Three-index conditions on a few orbitals: sulfine (H₂CSO), (6e, 6o)

The model geometry is planar Cs, with these bond lengths in Å: C–S 1.62; S–O 1.49; C–H1 1.09; C–H2 1.09. Angles: O–S–C 115°, H1–C–S 117°, H2–C–S 123°. Dihedral: H1–C–S–O 180°. H is the Coulomb Hamiltonian of 6 electrons in the 6 natural orbitals of a ¹A′ CASSCF/cc-pVDZ solution, with 13 inner orbitals (11 a′, 2 a″) kept full. This finite model is defined by its integrals in double precision, and its lower bounds say nothing about the continuum.

Orbitals (Cs labels; main atomic weights):
1 (a′): σ(C–H1); C 2p 40%, H1 1s 39%
2 (a′): σ(S–O); O 2p 62%, S 3p 27%
3 (a″): π on O; O 2p 78%, C 2p 16%
4 (a″): π*(C–S, S–O); S 3p 32%, C 2p 30%, non-valence 20%
5 (a′): σ*(S–O); S 3p 34%, O 2p 27%, S 3s 13%, non-valence 12%
6 (a′): σ*(C–H1); H1 1s 51%, C 2p 27%

The determinant Φ with occupations |222000⟩ lies at −511.3282 hartree. E is H's lowest singlet eigenvalue, in millihartree (mEh) from there, and −E will be called the correlation energy. On which orbitals must T1 and T2′ be imposed to mend the DQG lower bound?

Energy bounds are rounded outwards (lower ones down, upper ones up). The gaps and percentages that follow come from the printed numbers.

⟨H⟩ is linear in the one- and two-electron density matrices (the moments), so its minimum under conditions that every state obeys is a lower bound, here certified in interval arithmetic. The minimizing moments are called the optimum. With annihilators a, occupations n = a†a and their total N, ⟨B†B⟩ ≥ 0 for any linear combination B of monomials aa (D), a†a† (Q) or a†a (G). For aaa (T1) or a†aa (T2), the three-electron terms cancel in ⟨B†B + BB†⟩ ≥ 0. T2′ is ⟨B†B + CC†⟩ ≥ 0, where C is of type a†aa and B adds single annihilators to it. The moments are spin-invariant, and obey the sum rules ⟨X(N − 6)⟩ = ⟨XS_z⟩ = 0 for X = 1 or a†a.

Full CI (95 ¹A′ functions) gives a state Ψ with the leading weights |222000⟩ 0.951, |220200⟩ 0.018, |211110⟩ 0.014, |202020⟩ 0.0063, |022002⟩ 0.0060, |112002⟩ 0.00095 and occupations 1.984, 1.970, 1.948, 0.052, 0.031, 0.016. Ψ proves E ≤ −84.187 and is numerically exact, so a lower bound's gap to that is its own slack. DQG gives E ≥ −87.35 in 0.07 s, a gap of 3.163 mEh, or 3.8% of the correlation energy.

Restricted to k orbitals, T1 and T2′ are matrices with one row for each operator, or k(2k² − k + 1) spin-adapted rows. The DQG optimum, with (uncertified) occupations 1.983, 1.967, 1.943, 0.057, 0.033, 0.017, violates them by over 10⁻⁵ on 3 of the 15 pairs, 18 of the 20 triples and 15 of the 15 quadruples of orbitals. An eigenvalue is the least value of a condition's mean square over B with coefficients of norm 1. Each line below adds the conditions on one of the most violated sets to DQG, or on all sets of a size at once, as separate matrices.
orbitals | rows | lowest eigenvalue | E ≥ | DQG gap closed
{5,6} | 14 | −0.00044 | −87.35 | 0%
{1,2} | 14 | −0.00026 | −87.32 | 0.9%
{1,3,4} | 48 | −0.0011 | −87.28 | 2.2%
{1,3,6} | 48 | −0.0010 | −87.31 | 1.3%
{1,5,6} | 48 | −0.00098 | −87.30 | 1.6%
{2,3,4,5} | 116 | −0.0037 | −87.02 | 10%
{1,3,4,6} | 116 | −0.0032 | −87.11 | 7.6%
{1,2,3,4} | 116 | −0.0019 | −87.09 | 8.2%
{1,3,4,5} | 116 | −0.0019 | −87.11 | 7.6%
all pairs | 210 | – | −87.32 | 0.9%
all triples | 960 | – | −87.02 | 10%
all quadruples | 1740 | – | −86.079 | 40%

Now grow the best of those quadruples, 2 [σ(S–O)], 3 [π on O], 4 [π*(C–S, S–O)] and 5 [σ*(S–O)], by adding each time the orbital that exposes the lowest eigenvalue. The DQG optimum violates T1 on the set. Take B₁ = a₅↓a₃↑a₂↑ and B₂ = a₄↑a₃↓a₃↑ (braces are anticommutators).
rounded mean of | Ψ | DQG
{B₁†, B₁} = n₂↑n₃↑n₅↓ + (1−n₂↑)(1−n₃↑)(1−n₅↓) = 1 − n₂↑ − n₃↑ − n₅↓ + n₂↑n₃↑ + n₂↑n₅↓ + n₃↑n₅↓ | 0.0057 | 0.0051
{B₂†, B₂} = n₃↑n₃↓n₄↑ + (1−n₃↑)(1−n₃↓)(1−n₄↑) | 0.0004 | −0.0001
{B₁†, B₂} = −[n₃↑ + (1−n₃↑)]a†₂↑a†₅↓a₄↑a₃↓ = −a†₂↑a†₅↓a₄↑a₃↓ | −0.0013 | −0.0022
The last column's −0.0001 for B₂ is already impossible, and the cross term makes it worse. For B = B₁ + 2B₂, ⟨B†B + BB†⟩ = 0.0051 − 4×0.0001 − 4×0.0022 = −0.0041, against 0.0021 in Ψ.
The DQG optimum violates T2′ on the set. Take B₁ = a†₃↓a₃↑a₂↑ and B₂ = a†₅↓a₄↑a₃↑.
rounded mean of | Ψ | DQG
{B₁†, B₁} = n₂↑n₃↑(1−n₃↓) + (1−n₂↑)(1−n₃↑)n₃↓ = n₃↓ + n₂↑n₃↑ − n₂↑n₃↓ − n₃↑n₃↓ | 0.0052 | 0.0055
{B₂†, B₂} = n₃↑n₄↑(1−n₅↓) + (1−n₃↑)(1−n₄↑)n₅↓ | 0.0004 | 0.0000
{B₁†, B₂} = −[n₃↑ + (1−n₃↑)]a†₂↑a†₅↓a₄↑a₃↓ = −a†₂↑a†₅↓a₄↑a₃↓ | −0.0013 | −0.0022
In the last column B₂ has a mean square of about zero, which by Cauchy–Schwarz leaves no room for such a cross term. For B = B₁ + 2B₂, ⟨B†B + BB†⟩ = 0.0055 + 4×0.0000 − 4×0.0022 = −0.0033, against 0.0016 in Ψ. With 116 rows on {2,3,4,5} (0.1 s), E ≥ −87.02: 10% of the DQG gap is closed.

Adding orbital 1 or 6 would expose an eigenvalue of −0.0022 or −0.0023, so 6 [σ*(C–H1)] is next. The previous optimum violates T1 on the enlarged set. Take B₁ = a₆↑a₃↑a₂↑ and B₂ = a₅↑a₃↑a₂↑.
rounded mean of | Ψ | optimum
{B₁†, B₁} = n₂↑n₃↑n₆↑ + (1−n₂↑)(1−n₃↑)(1−n₆↑) = 1 − n₂↑ − n₃↑ − n₆↑ + n₂↑n₃↑ + n₂↑n₆↑ + n₃↑n₆↑ | 0.0099 | 0.0078
{B₂†, B₂} = n₂↑n₃↑n₅↑ + (1−n₂↑)(1−n₃↑)(1−n₅↑) | 0.0008 | 0.0001
{B₁†, B₂} = [n₂↑n₃↑ − (1−n₂↑)(1−n₃↑)]a†₆↑a₅↑ = −(1 − n₂↑ − n₃↑)a†₆↑a₅↑ | −0.0022 | −0.0021
In the last column the cross term's size exceeds the Cauchy–Schwarz limit √(0.0078×0.0001) = 0.0009. For B = B₁ + 3B₂, ⟨B†B + BB†⟩ = 0.0078 + 9×0.0001 − 6×0.0021 = −0.0039, against 0.0039 in Ψ.
The previous optimum violates T2′ on the enlarged set. Take B₁ = a†₅↓a₆↑a₂↑, B₂ = a†₃↓a₃↑a₂↑ and B₃ = a†₅↓a₅↑a₂↑.
rounded mean of | Ψ | optimum
{B₁†, B₁} = n₂↑(1−n₅↓)n₆↑ + (1−n₂↑)n₅↓(1−n₆↑) = n₅↓ − n₂↑n₅↓ + n₂↑n₆↑ − n₅↓n₆↑ | 0.0140 | 0.0132
{B₂†, B₂} = n₂↑n₃↑(1−n₃↓) + (1−n₂↑)(1−n₃↑)n₃↓ | 0.0052 | 0.0055
{B₃†, B₃} = n₂↑n₅↑(1−n₅↓) + (1−n₂↑)(1−n₅↑)n₅↓ | 0.0013 | 0.0006
{B₁†, B₂} = [n₂↑ + (1−n₂↑)]a†₃↓a†₆↑a₅↓a₃↑ = a†₃↓a†₆↑a₅↓a₃↑ | 0.0002 | 0.0009
{B₁†, B₃} = [n₂↑(1−n₅↓) − (1−n₂↑)n₅↓]a†₆↑a₅↑ = (n₂↑ − n₅↓)a†₆↑a₅↑ | −0.0026 | −0.0033
{B₂†, B₃} = [n₂↑ + (1−n₂↑)]a†₃↑a†₅↓a₅↑a₃↓ = a†₃↑a†₅↓a₅↑a₃↓ | 0.0016 | 0.0017
For B = B₁ − B₂ + 3B₃, the last column gives ⟨B†B + BB†⟩ = 0.0132 + 0.0055 + 9×0.0006 − 2×0.0009 − 6×0.0033 − 6×0.0017 = −0.0077, against 0.0053 in Ψ. With 230 rows on {2,3,4,5,6} (0.2 s), E ≥ −86.25: 35% of the DQG gap is closed.

Orbital 1 [σ(C–H1)] comes last. The previous optimum violates T1 on the enlarged set. Take B₁ = a₆↓a₆↑a₃↑, B₂ = a₆↓a₄↑a₂↑ and B₃ = a₆↓a₄↑a₁↑.
rounded mean of | Ψ | optimum
{B₁†, B₁} = n₃↑n₆↑n₆↓ + (1−n₃↑)(1−n₆↑)(1−n₆↓) = 1 − n₃↑ − n₆↑ − n₆↓ + n₃↑n₆↑ + n₃↑n₆↓ + n₆↑n₆↓ | 0.03285 | 0.03224
{B₂†, B₂} = n₂↑n₄↑n₆↓ + (1−n₂↑)(1−n₄↑)(1−n₆↓) | 0.01136 | 0.01171
{B₃†, B₃} = n₁↑n₄↑n₆↓ + (1−n₁↑)(1−n₄↑)(1−n₆↓) | 0.00101 | 0.00044
{B₁†, B₂} = [n₆↓ + (1−n₆↓)]a†₃↑a†₆↑a₄↑a₂↑ = a†₃↑a†₆↑a₄↑a₂↑ | −0.00223 | −0.00216
{B₁†, B₃} = [n₆↓ + (1−n₆↓)]a†₃↑a†₆↑a₄↑a₁↑ = a†₃↑a†₆↑a₄↑a₁↑ | 0.00192 | 0.00360
{B₂†, B₃} = [n₄↑n₆↓ − (1−n₄↑)(1−n₆↓)]a†₂↑a₁↑ = −(1 − n₄↑ − n₆↓)a†₂↑a₁↑ | 0.00164 | 0.00179
For B = B₁ + B₂ − 6B₃, the last column gives ⟨B†B + BB†⟩ = 0.03224 + 0.01171 + 36×0.00044 − 2×0.00216 − 12×0.00360 − 12×0.00179 = −0.00921, against 0.03339 in Ψ.
The previous optimum violates T2′ on the enlarged set. Take B₁ = a†₃↓a₄↑a₁↑, B₂ = a†₁↓a₆↑a₂↑ and B₃ = a†₁↓a₆↑a₁↑, with {B₁†, B₂} = 0.
rounded mean of | Ψ | optimum
{B₁†, B₁} = n₁↑(1−n₃↓)n₄↑ + (1−n₁↑)n₃↓(1−n₄↑) = n₃↓ − n₁↑n₃↓ + n₁↑n₄↑ − n₃↓n₄↑ | 0.02631 | 0.02457
{B₂†, B₂} = (1−n₁↓)n₂↑n₆↑ + n₁↓(1−n₂↑)(1−n₆↑) | 0.02054 | 0.01998
{B₃†, B₃} = n₁↑(1−n₁↓)n₆↑ + (1−n₁↑)n₁↓(1−n₆↑) | 0.00102 | 0.00068
{B₁†, B₃} = −[n₁↑ + (1−n₁↑)]a†₁↓a†₄↑a₆↑a₃↓ = −a†₁↓a†₄↑a₆↑a₃↓ | −0.00110 | −0.00301
{B₂†, B₃} = [(1−n₁↓)n₆↑ − n₁↓(1−n₆↑)]a†₂↑a₁↑ = −(n₁↓ − n₆↑)a†₂↑a₁↑ | 0.00398 | 0.00357
For B = B₁ − B₂ + 6B₃, the last column gives ⟨B†B + BB†⟩ = 0.02457 + 0.01998 + 36×0.00068 − 12×0.00301 − 12×0.00357 = −0.00993, against 0.02261 in Ψ. With 402 rows on {1,2,3,4,5,6} (0.6 s), E ≥ −84.434: 92% of the DQG gap is closed, and 0.247 mEh (0.29% of the correlation energy) is left.

Leaving one orbital out loses part of the full gain, from DQG to T1 and T2′ on all orbitals:
orbital | occupation in Ψ | E ≥ | share of the full gain lost
1 [σ(C–H1)] | 1.984 | −86.25 | 62%
2 [σ(S–O)] | 1.970 | −86.56 | 73%
3 [π on O] | 1.948 | −86.143 | 59%
4 [π*(C–S, S–O)] | 0.052 | −86.21 | 61%
5 [σ*(S–O)] | 0.031 | −86.68 | 77%
6 [σ*(C–H1)] | 0.016 | −86.159 | 59%